An acceptor in a spherical valence band under uniaxial strain

The Luttinger parameters are γ₁ = 1 and γ₂ = γ₃ = 0.3. With spin-3/2 matrices J, in effective atomic units, H = 0.875p² − 0.3(p·J)² − 0.05J_z² − 1/r. Enclose E, the lowest level with F_z = L_z + J_z = 3/2 and even parity, in the 3D continuum.

Bounds are rounded outwards (lower ones down, upper ones up). Gaps and percentages come from the printed numbers.

The bands' inverse masses are 0.4 and 1.6. At p = 0 the states J_z = 3/2, 1/2, −1/2, −3/2 have energies −0.1125, −0.0125, −0.0125 and −0.1125, so the lowest edge is E₀ = −0.1125. The kinetic energy is ½p·Gp for a 12×12 matrix G, whose symmetric choice has eigenvalues −0.2 (×4), 1.3 (×6) and 2.5 (×2). The momenta commute, so 0.6iε_abc J_c can be added to G_ab for free, which makes them 0.4 (×10) and 4 (×2).

The kinetic energy is at least 0.2p², and the sector's lowest Coulomb level has n = 1, so E ≥ −1/(2·0.4·1²) − 0.1125 ≥ −1.3625. From above, the trial function e^(−λr) with nℓ, m, spin = 1s, 0, 3/2 has ⟨H⟩ = 0.5λ² − λ − 0.1125, and λ = 1 gives E ≤ −0.6125.

To prove E ≥ ε, show that H − ε has no negative eigenvalue. For a share t of the kinetic energy, write H − ε = [t(p² + λ²)/2 − 1/r] + W. The bracket is diagonal in the Sturmians, which are Coulomb functions with the common exponent λ and ⟨1/r⟩ = 1. Its entries are tλn − 1, with n = radial nodes + ℓ + 1, so only the first few are negative. W is a sum of squares ‖Xψ‖². Projecting each Xψ on a few Sturmians can only lower it, and leaves a finite matrix (Bazley–Fox).

Take t = 0.39, λ = 2.05 and ε = −0.932, so that W = ½p·(G − 0.39)p + diag(0.0000125, 0.1000125, 0.1000125, 0.0000125). Drop the last term, which is positive. Let c₁ to c₁₀ be ψ's coefficients on (nℓ, m, spin) = (1s, 0, 3/2), (2s, 0, 3/2), (3s, 0, 3/2), (3d, 2, −1/2), (3d, 1, 1/2), (3d, 0, 3/2), (4s, 0, 3/2), (4d, 2, −1/2), (4d, 1, 1/2), (4d, 0, 3/2). The bracket is nonnegative on all others, and on these it gives
  −0.2005c₁² + 0.599c₂² + 1.3985c₃² + 1.3985c₄² + 1.3985c₅² + 1.3985c₆² + 2.198c₇² + 2.198c₈² + 2.198c₉² + 2.198c₁₀².
Projected on n ≤ 3, the term in p·(G − t)p adds
  0.5627(c₁ + (√2/3)c₂ − (√3/3)c₃ + (40√3/61)c₄ − (40√3/61)c₅ + (20√6/61)c₆ − (1/3)c₇ + (20√2/61)c₈ − (20√2/61)c₉ + (20/61)c₁₀)²
  + 0.6253(c₂ − (√2/2)c₇ + (60/61)c₈ − (60/61)c₉ + (30√2/61)c₁₀)²
  + 0.02440(c₄ − (60/121)c₅ + (30√2/121)c₆ + (√6/6)c₈ − (10√6/121)c₉ + (10√3/121)c₁₀)²
  + 0.01840(c₅ − 0.2344c₆ + (√6/6)c₉ − 0.09569c₁₀)²
  + 0.01434(c₆ + (√6/6)c₁₀)²
  + 0.02033(c₈ − (60/121)c₉ + (30√2/121)c₁₀)²
  + 0.01533(c₉ − 0.2344c₁₀)²
  + 0.01195(c₁₀)².
The sum has the diagonal 0.362, 1.35, 1.59, 2.15, 2.15, 1.78, 2.57, 2.95, 2.95, 2.58. Eliminating c₁₀ down to c₁ gives the pivots 2.58, 2.84, 2.70, 2.41, 1.75, 1.96, 1.80, 1.48, 0.959, 0.023. With no negative pivots, E ≥ −0.932.

Now every square is projected on n ≤ N + 1 and ℓ ≤ max ℓ + 1. The upper bound is Rayleigh–Ritz's on n ≤ N, with its own λ, and both are checked in interval arithmetic.
N | max ℓ | functions | λ | t | lower | upper | gap/binding | seconds, given λ
1 | 0 | 1 | 2 | 0.396 | −0.906 | −0.61 | 0.40 | 0.04
2 | 1 | 2 | 1.9 | 0.398 | −0.886 | −0.61 | 0.37 | 0.04
3 | 2 | 6 | 1.9 | 0.398 | −0.865 | −0.836 | 0.039 | 0.04
5 | 4 | 18 | 1.9 | 0.398 | −0.8565 | −0.8492 | 0.0099 | 0.04
7 | 5 | 34 | 1.9 | 0.39 | −0.8543 | −0.85106 | 0.0044 | 0.05
10 | 6 | 74 | 1.9 | 0.39 | −0.85286 | −0.85163 | 0.0017 | 0.07
14 | 7 | 122 | 1.9 | 0.39 | −0.85228 | −0.851817 | 6.3e-4 | 0.1
20 | 8 | 242 | 1.9 | 0.39 | −0.85203 | −0.851853 | 2.4e-4 | 0.2
28 | 10 | 442 | 1.9 | 0.39 | −0.851926 | −0.851860 | 8.9e-5 | 0.4
36 | 12 | 698 | 1.9 | 0.39 | −0.851894 | −0.851861 | 4.5e-5 | 1
The binding energy obeys 0.739361 ≤ E₀ − E ≤ 0.739394, and relative gaps use its lower end. The earlier lower bounds fall short of the best upper one by 69% (heaviest mass) and 11% (the worked projection).

Keeping only the lowest angular momenta, at N = 20 and the same λ, with t searched afresh:
max ℓ | its weight in ψ at N = 36 (uncertified) | lower | upper
0 | 0.8520 | −0.872 | −0.61
2 | 0.1479 | −0.85203 | −0.851822
4 | 1.7e-5 | −0.85203 | −0.851853
6 | 1.6e-9 | −0.85203 | −0.851853

The best Ritz function's moments (uncertified), with the first trial's in brackets, are ⟨1/r⟩ ≈ 1.50 (1.00), ⟨r⟩ ≈ 1.05 (1.50), ⟨p²⟩ ≈ 3.01 (1.00), ⟨J_z⟩ ≈ 1.33 (1.50) and ⟨J_z²⟩ ≈ 2.02 (2.25).

Varying the coefficient of J_z²:
coefficient of J_z² | E₀ | binding at least | at most
0 | 0 | 0.75145 | 0.75153
−0.025 | −0.05625 | 0.74522 | 0.74529
−0.05 | −0.1125 | 0.73936 | 0.73940
−0.1 | −0.225 | 0.72862 | 0.72869
−0.2 | −0.45 | 0.71041 | 0.71048

The sector's lowest level of H + gJ_z² is concave in g, and its slope is the mean ⟨J_z²⟩. So the chords between lower bounds at ±g and E ≤ −0.851861 enclose that mean.
g | lower at g | lower at −g | mean ≥ | ≤
0.01 | −0.831697 | −0.872145 | 2.016 | 2.029
0.002 | −0.847850 | −0.855940 | 2.005 | 2.040
0.0002 | −0.851489 | −0.852296 | 1.86 | 2.18